The magnetization curve of the spin-(2, ½) XXZ chain with single-ion anisotropy

Each cell n ∈ ℤ has spins aₙ and bₙ of lengths 2 and ½ (ħ = 1), and

H = H₀ − h Sᶻ_total, with H₀ = Σₙ [aˣₙbˣₙ + aʸₙbʸₙ + bˣₙaˣₙ₊₁ + bʸₙaʸₙ₊₁ + 0.5 [aᶻₙbᶻₙ + bᶻₙaᶻₙ₊₁ + (aᶻₙ)²]].

Bound M, the ground state's Sᶻ per cell, for h ≥ 0.

Bounds on energies, M and h are rounded outwards (lower ones down, upper ones up). Widths come from the printed bounds.

Let e(h) be the ground-state energy per cell. At h = 2.4, the translates of

K = aˣ₁bˣ₁ + aʸ₁bʸ₁ + bˣ₁aˣ₂ + bʸ₁aʸ₂ + 0.5 aᶻ₁bᶻ₁ + 0.5 bᶻ₁aᶻ₂ + 0.25 (aᶻ₁)² + 0.25 (aᶻ₂)² − 1.2 aᶻ₁ − 1.2 aᶻ₂ − 2.4 bᶻ₁

add up to H. The lowest sectors of K begin at −3.587 for total Sᶻ = 3/2 (7 states), −4.049 for 5/2 (5), −(27 + √201)/10 ≈ −4.118 for 7/2 (3) and −3 for 9/2 (1). So e(2.4) ≥ −4.118.

Below, L ≤ e comes in the same way from clusters of up to seven spins, with optimized weights. These are separate certificates, which are not printed, and L(2.4) = −3.99101 improves on the bound from K. A matrix-product state with ⟨H₀⟩ ≤ ε and magnetization m (both rounded safely) gives e ≤ U = ε − hm, rounded up. Reversing all spins shows that M ≥ 0 for h > 0. A ground state at h is a trial state at h′, so (h′ − h)M ≤ U(h) − L(h′), and the best h′ on each side gives the last column. A cluster certificate proves M = 2.5 for h > 4.001.

h | ε | m | U | L | proved M
0 | −1.9797 | 0 | −1.9797 | −2.009 | within ±0.23
0.4 | −1.9221 | 0.2883 | −2.0374 | −2.068 | 0.07 to 0.51
0.8 | −1.7533 | 0.5701 | −2.2093 | −2.241 | 0.35 to 0.80
1.2 | −1.477 | 0.8466 | −2.4929 | −2.526 | 0.62 to 1.07
1.6 | −1.1049 | 1.1128 | −2.8853 | −2.919 | 0.89 to 1.32
2 | −0.6668 | 1.3567 | −3.3802 | −3.413 | 1.15 to 1.53
2.4 | −0.3632 | 1.5 | −3.9632 | −3.99101 | 1.37 to 1.69
2.8 | 0.1531 | 1.6985 | −4.6027 | −4.636 | 1.52 to 1.87
3.2 | 0.7012 | 1.8812 | −5.3186 | −5.35 | 1.70 to 2.03
3.6 | 1.3822 | 2.0811 | −6.1097 | −6.128 | 1.89 to 2.23
4 | 3.00001 | 2.5 | −6.99999 | −7.00001 | 2.17 to 2.5
4.4 | 3 | 2.5 | −8 | −8 | 2.5

The trial magnetization rises at every step of this grid until it saturates.

At h = 2, the rows 1.6 and 2.4 give (−2.919 + 3.3802)/0.4 ≤ M ≤ (−3.3802 + 3.99101)/0.4. That interval depends on the cluster (a run of sites in the order a₁, b₁, a₂, …) as follows.

best of up to three clusters of each length, by the sum of both L | L(1.6) | L(2.4) | M(2) | width, as a part of saturation | time
a₁b₁a₂ | −3.031 | −4.118 | 0.87 to 1.85 | 39% | 0.06 s
a₁…b₂ | −2.992 | −4.081 | 0.97 to 1.76 | 32% | 0.09 s
a₁…a₃ | −2.94 | −4.016 | 1.10 to 1.59 | 20% | 0.3 s
a₁…b₃ | −2.934 | −4.012 | 1.11 to 1.58 | 19% | 1 s
first table (up to 7 spins) | −2.919 | −3.99101 | 1.15 to 1.53 | 15% | 6 s

The rounded table can't prove an exactly flat plateau, but it limits how wide one can be. A state of magnetization M has ⟨H₀⟩ ≥ L + hM for every row of the first table. To be a ground state it must lie at or below every trial energy, which is possible only between the fields listed here for chosen values of M.

M | ⟨H₀⟩ ≥ | lowest h | highest h
1/2 | −1.841 | (−1.841 + 1.9221)/(0.5 − 0.2883) ≥ 0.38 | (−1.477 + 1.841)/(0.8466 − 0.5) ≤ 1.06
3/2 | −0.39101 | (−0.39101 + 0.6668)/(1.5 − 1.3567) ≥ 1.92 | (0.1531 + 0.39101)/(1.6985 − 1.5) ≤ 2.75